A one-dimensional cluster A₄B₂ with contact forces

The real line holds four bosons A of mass 4 and two bosons B of mass 1. H = Σpᵢ²/2mᵢ + Σgᵢⱼδ(xᵢ − xⱼ) over 15 pairs (ħ = 1), where g(AA) = 0, g(AB) = −4 and g(BB) = −1. Is A₄B₂ stable, and where is the bottom E of its spectrum?

Decimal bounds, including those on the margin of stability, are rounded outwards (lower ones down, upper ones up). Percentages come from the printed bounds.

A pair of reduced mass μ has the cusp exp(−κ|x|), with κ = −μg: κ(AA) = 0 × 2 = 0, κ(AB) = 4 × 4/5 = 16/5 and κ(BB) = 1 × 1/2 = 1/2. So AB is bound at −½ × 16/5 × 4 = −32/5 and B₂ is bound at −½ × 1/2 × 1 = −1/4.

Hall–Post: the internal kinetic energy is the sum of the pairs' relative ones with weights (mᵢ + mⱼ)/18, and each weight divides that pair's energy. That gives E ≥ −8 × (32/5)/(5/18) − (1/4)/(1/9) = −18657/100 = −186.5700.

Barta: E is at least the least Hψ/ψ of any positive ψ. The product ψ of the 15 cusps cancels every δ, and decays in each gap at the rate a = Σκ of the pairs spanning it. With vᵢ = −∂ᵢ ln ψ/mᵢ, the nine orderings up to reflection have
ordering | a | v | Hψ/ψ = −Σ½mv² | probability, rounded to sum to 1
AAAABB | 32/5, 64/5, 96/5, 128/5, 133/10 | −8/5, −8/5, −8/5, −8/5, 123/10, 133/10 | −18457/100 | 0.0407
AAABAB | 32/5, 64/5, 96/5, 133/10, 133/10 | −8/5, −8/5, −8/5, 59/10, 0, 133/10 | −12121/100 | 0.0783
AAABBA | 32/5, 64/5, 96/5, 133/10, 32/5 | −8/5, −8/5, −8/5, 59/10, 69/10, 8/5 | −6169/100 | 0.1627
AABAAB | 32/5, 64/5, 133/10, 133/10, 133/10 | −8/5, −8/5, −1/2, 0, 0, 133/10 | −9881/100 | 0.1131
AABABA | 32/5, 64/5, 133/10, 133/10, 32/5 | −8/5, −8/5, −1/2, 0, 69/10, 8/5 | −3929/100 | 0.2350
AABBAA | 32/5, 64/5, 133/10, 64/5, 32/5 | −8/5, −8/5, −1/2, 1/2, 8/5, 8/5 | −2073/100 | 0.1221
ABAAAB | 32/5, 133/10, 133/10, 133/10, 133/10 | −8/5, −69/10, 0, 0, 0, 133/10 | −11737/100 | 0.1088
ABAABA | 32/5, 133/10, 133/10, 133/10, 32/5 | −8/5, −69/10, 0, 0, 69/10, 8/5 | −1157/20 | 0.1131
BAAAAB | 133/10, 133/10, 133/10, 133/10, 133/10 | −133/10, 0, 0, 0, 0, 133/10 | −17689/100 | 0.0262
The least value, in AAAABB, proves E ≥ −18457/100 = −184.5700. The probabilities go as 1/Πa, halved for AABBAA, ABAABA and BAAAAB with no separate mirror image, and averaging with their unrounded values gives E ≤ −73.9269.

The v need not be a gradient. Squaring ∂ᵢ + mᵢvᵢ proves E ≥ −max Σ½mv² whenever the separation speeds of two neighbours, before and after their exchange, add up to at least −2g: 0 for AA, 8 for AB and 2 for BB. The optimum rounds to this, with v reversed and negated in mirror images.
ordering | v | Σ½mv²
AAAABB | −1.15, −1.15, −1.15, −1.15, 8.71, 9.71 | 95.6541
AAABAB | −1.91, −1.91, −1.91, 3.91, 2.05, 10.77 | 95.9341
AAABBA | −2.3, −2.3, −2.3, 4.26, 5.26, 4.54 | 95.8708
AABAAB | −2.69, −2.69, −0.74, 1.44, 1.44, 10.79 | 95.72465
AABABA | −3.15, −3.15, −0.76, 0.68, 5.73, 4.38 | 95.68885
AABBAA | −3.45, −3.45, −0.5, 0.5, 3.45, 3.45 | 95.47
ABAAAB | −3.52, −5.3, 0.75, 0.75, 0.75, 10.35 | 95.76205
ABAABA | −4.01, −5.61, 0, 0, 5.61, 4.01 | 95.7925
BAAAAB | −9.78, 0, 0, 0, 0, 9.78 | 95.6484
In ABAAAB, for instance, AB has −1.78 + 9.78 = 8 with BAAAAB, BA has 6.05 + 1.95 = 8 with AABAAB, AA has 2 × 0 = 0 and AB has 9.6 − 1.6 = 8 with ABAABA. Hence E ≥ −95.9341.

For an upper bound, let the rate in a gap depend freely on the two groups that it separates: a = 11.4 for A–A₃B₂, 10.9 for B–A₄B, 18.7 for A₂–A₂B₂, 16.9 for AB–A₃B, 21.2 for B₂–A₄, 22 for A₃–AB₂ and 18.9 for A₂B–A₂B.
ordering | probability, rounded to sum to 1 | v | Σ½mv² | contacts Σga
AAAABB | 0.0983 | −2.85, −1.825, −0.825, 0.2, 10.3, 10.9 | 136.8 | −84.8 − 10.9 = −95.7
AAABAB | 0.1233 | −2.85, −1.825, −0.825, 5.1, 1.5, 10.9 | 101.2 | −88 − 67.6 − 43.6 = −199.2
AAABBA | 0.1179 | −2.85, −1.825, −0.825, 5.1, 5.5, 2.85 | 68.64 | −88 − 16.9 − 45.6 = −150.5
AABAAB | 0.1435 | −2.85, −1.825, −0.2, 0.5, 1.5, 10.9 | 87.33 | −74.8 − 75.6 − 43.6 = −194
AABABA | 0.1372 | −2.85, −1.825, −0.2, 0.5, 5.5, 2.85 | 54.80 | −74.8 − 75.6 − 67.6 − 45.6 = −263.6
AABBAA | 0.0620 | −2.85, −1.825, −0.2, 0.2, 1.825, 2.85 | 45.85 | −74.8 − 18.9 − 74.8 = −168.5
ABAAAB | 0.1588 | −2.85, −5.5, −0.5, 0.5, 1.5, 10.9 | 96.28 | −45.6 − 67.6 − 43.6 = −156.8
ABAABA | 0.0759 | −2.85, −5.5, −0.5, 0.5, 5.5, 2.85 | 63.74 | −45.6 − 67.6 − 67.6 − 45.6 = −226.4
BAAAAB | 0.0831 | −10.9, −1.5, −0.5, 0.5, 1.5, 10.9 | 128.8 | −43.6 − 43.6 = −87.2
The unrounded entries give E ≤ −87.7694, and sums of 3, 8 and 24 such functions, which lack in–out correlation between identical particles, give −88.2000, −88.7318 and −89.0975 (0.70 s).

Against E ≤ −89.0975, relative gaps are 109% for Hall–Post, 107% for Barta and 7.5% for the unrounded v, whose bound is −95.7448 (20 ms). Uncertified, the optimum's multipliers (and the trial state) give probability 0.166 (0.164) to ABAAAB, 0.149 (0.144) to AABAAB and 0.092 (0.130) to AABABA, the trial state's three likeliest orderings, while ⟨δ⟩ is 4.29 (5.03) for AA, 5.84 (5.43) for AB and 4.56 (4.32) for BB.

The same bound on the fragments gives thresholds of at least −64.4270 for A + A₃B₂, at least −40.3638 for B + A₄B, at least −37.0275 for A₂ + A₂B₂, at least −33.8965 for AB + A₃B, at least −32.0002 for A₂B + A₂B, at least −14.7354 for A₃ + AB₂ and −1/4 for B₂ + A₄. So A₄B₂ is stable, by at least 24.6705, or about 28% of |E|.